Concavity between exact solutions for a linear rotor in an axial field

(a) A linear rotor has H = L² + V with V = −(5/4) cos θ − (1/16) cos²θ, in units of its rotational constant. E₀ is its lowest energy with L_z = 1. Enclose E₀ using nearby potentials whose lowest states are known in closed form.
(b) As in (a), with V = −10 cos θ − 4 cos²θ.

Bounds, including those on roots, are rounded outwards (lower ones down, upper ones up). Gaps and percentages come from the rounded numbers as printed.

(a) Writing ψ = f(θ) sin θ e^(iϕ) turns H into −∇² + V on f, where ∇²f = f″ + 3f′ cot θ, with weight sin³θ, and V gains the constant 2. With c = cos θ ∈ [−1, 1] and the constant 2 included, V = −c²/16 − 5c/4 + 2.

Let λ be the coefficient of c in V, here −5/4. The lowest level E(λ) is a minimum of linear functions, so it is concave. With φ = e^(c/4),
  Hφ = [(λ + 1)c + 31/16]φ
  H(cφ) = [(λ + 3/2)c² + 95c/16 − 1/2]φ
  H(c²φ) = [(λ + 2)c³ + 191c²/16 − c − 2]φ
At λ = −N/2 − 1, H keeps polynomials of degree N in c, times φ. The N + 1 eigenfunctions so found have at most N nodes in 0 < θ < π, so they are the lowest.

N = 0, λ = −1: E = 31/16.

N = 1, λ = −3/2: the matrix [[31/16, −1/2], [−1/2, 95/16]] has the characteristic polynomial E² − 63E/8 + 2881/256, with lowest root 63/16 − √17/2, between 1.8759 and 1.876.

N = 2, λ = −2: the matrix [[31/16, −1/2, −2], [−1, 95/16, −1], [0, −1/2, 191/16]] has the characteristic polynomial E³ − 317E²/16 + 26755E/256 − 529983/4096, with lowest root between 1.7913 and 1.7914.

The chord from N = 0 to 1 lies under the curve, so E₀ ≥ (1/2)(1.9375) + (1/2)(1.8759) ≥ 1.9067. The chord from N = 2 to 1, continued, lies over it: E₀ ≤ (3/2)(1.876) − (1/2)(1.7913) ≤ 1.9184.

A trial state does better. Take f = 1 + c/3 + c²/15, so that f′ = (−2c/15 − 1/3) sin θ. Averaging over the normalized measure, ⟨cⁿ⁺²⟩/⟨cⁿ⟩ = (n + 1)/(n + 5) and odd moments vanish, so ⟨c²⟩ = 1/5, ⟨c⁴⟩ = 3/35 and ⟨c⁶⟩ = 1/21. Then
  norm = ⟨c⁴/225 + 2c³/45 + 11c²/45 + 2c/3 + 1⟩ = 1/2625 + 11/225 + 1 = 8263/7875
  kinetic = ⟨−4c⁴/225 − 4c³/45 − 7c²/75 + 4c/45 + 1/9⟩ = −4/2625 − 7/375 + 1/9 = 716/7875
  potential = ⟨−c⁶/3600 − c⁵/120 − 223c⁴/3600 − 31c³/120 − 293c²/720 + c/12 + 2⟩ = −1/75600 − 223/42000 − 293/3600 + 2 = 723223/378000
and E₀ ≤ (716/7875 + 723223/378000)/(8263/7875) < 1.9101.

So 1.9067 ≤ E₀ ≤ 1.9101, a gap of 0.11% of the height above the bottom of the well (3.22). Numerically (uncertified) E₀ ≈ 1.90968. On the same scale the lower bound misses it by 0.093%, and the upper bounds 1.9184 and 1.9101 by 0.27% and 0.013%.

(b) With c = cos θ ∈ [−1, 1] and the constant 2 included, V = −4c² − 10c + 2.

Let λ be the coefficient of c in V, here −10. With φ = e^(2c),
  Hφ = [(λ + 8)c − 2]φ
  H(cφ) = [(λ + 12)c² + 2c − 4]φ
  H(c²φ) = [(λ + 16)c³ + 8c² − 8c − 2]φ
At λ = −4N − 8, H keeps polynomials of degree N in c, times φ.

N = 0, λ = −8: E = −2.

N = 1, λ = −12: the matrix [[−2, −4], [−4, 2]] has the characteristic polynomial E² − 20, with lowest root −2√5, between −4.4722 and −4.4721.

N = 2, λ = −16: the matrix [[−2, −4, −2], [−8, 2, −8], [0, −4, 8]] has the characteristic polynomial E³ − 8E² − 68E + 288, with lowest root between −7.1485 and −7.1484.

The chord from N = 0 to 1 lies under the curve, so E₀ ≥ (1/2)(−2) + (1/2)(−4.4722) ≥ −3.2361. The chord from N = 2 to 1, continued, lies over it: E₀ ≤ (3/2)(−4.4721) − (1/2)(−7.1485) ≤ −3.1339.

A rough trial state does no better. Take f = 1 + 3c + 3c², so that f′ = (−6c − 3) sin θ. Averaging over the normalized measure, ⟨cⁿ⁺²⟩/⟨cⁿ⟩ = (n + 1)/(n + 5) and odd moments vanish, so ⟨c²⟩ = 1/5, ⟨c⁴⟩ = 3/35 and ⟨c⁶⟩ = 1/21. Then
  norm = ⟨9c⁴ + 18c³ + 15c² + 6c + 1⟩ = 27/35 + 3 + 1 = 167/35
  kinetic = ⟨−36c⁴ − 36c³ + 27c² + 36c + 9⟩ = −108/35 + 27/5 + 9 = 396/35
  potential = ⟨−36c⁶ − 162c⁵ − 222c⁴ − 138c³ − 34c² + 2c + 2⟩ = −12/7 − 666/35 − 34/5 + 2 = −894/35
and E₀ ≤ (396/35 − 894/35)/(167/35) = −498/167 < −2.9820.

So −3.2361 ≤ E₀ ≤ −3.1339, a gap of 0.95% of the height above the bottom of the well (10.8). Numerically (uncertified) E₀ ≈ −3.20373. On the same scale the lower bound misses it by 0.30%, and the upper bounds −3.1339 and −2.9820 by 0.65% and 2.1%.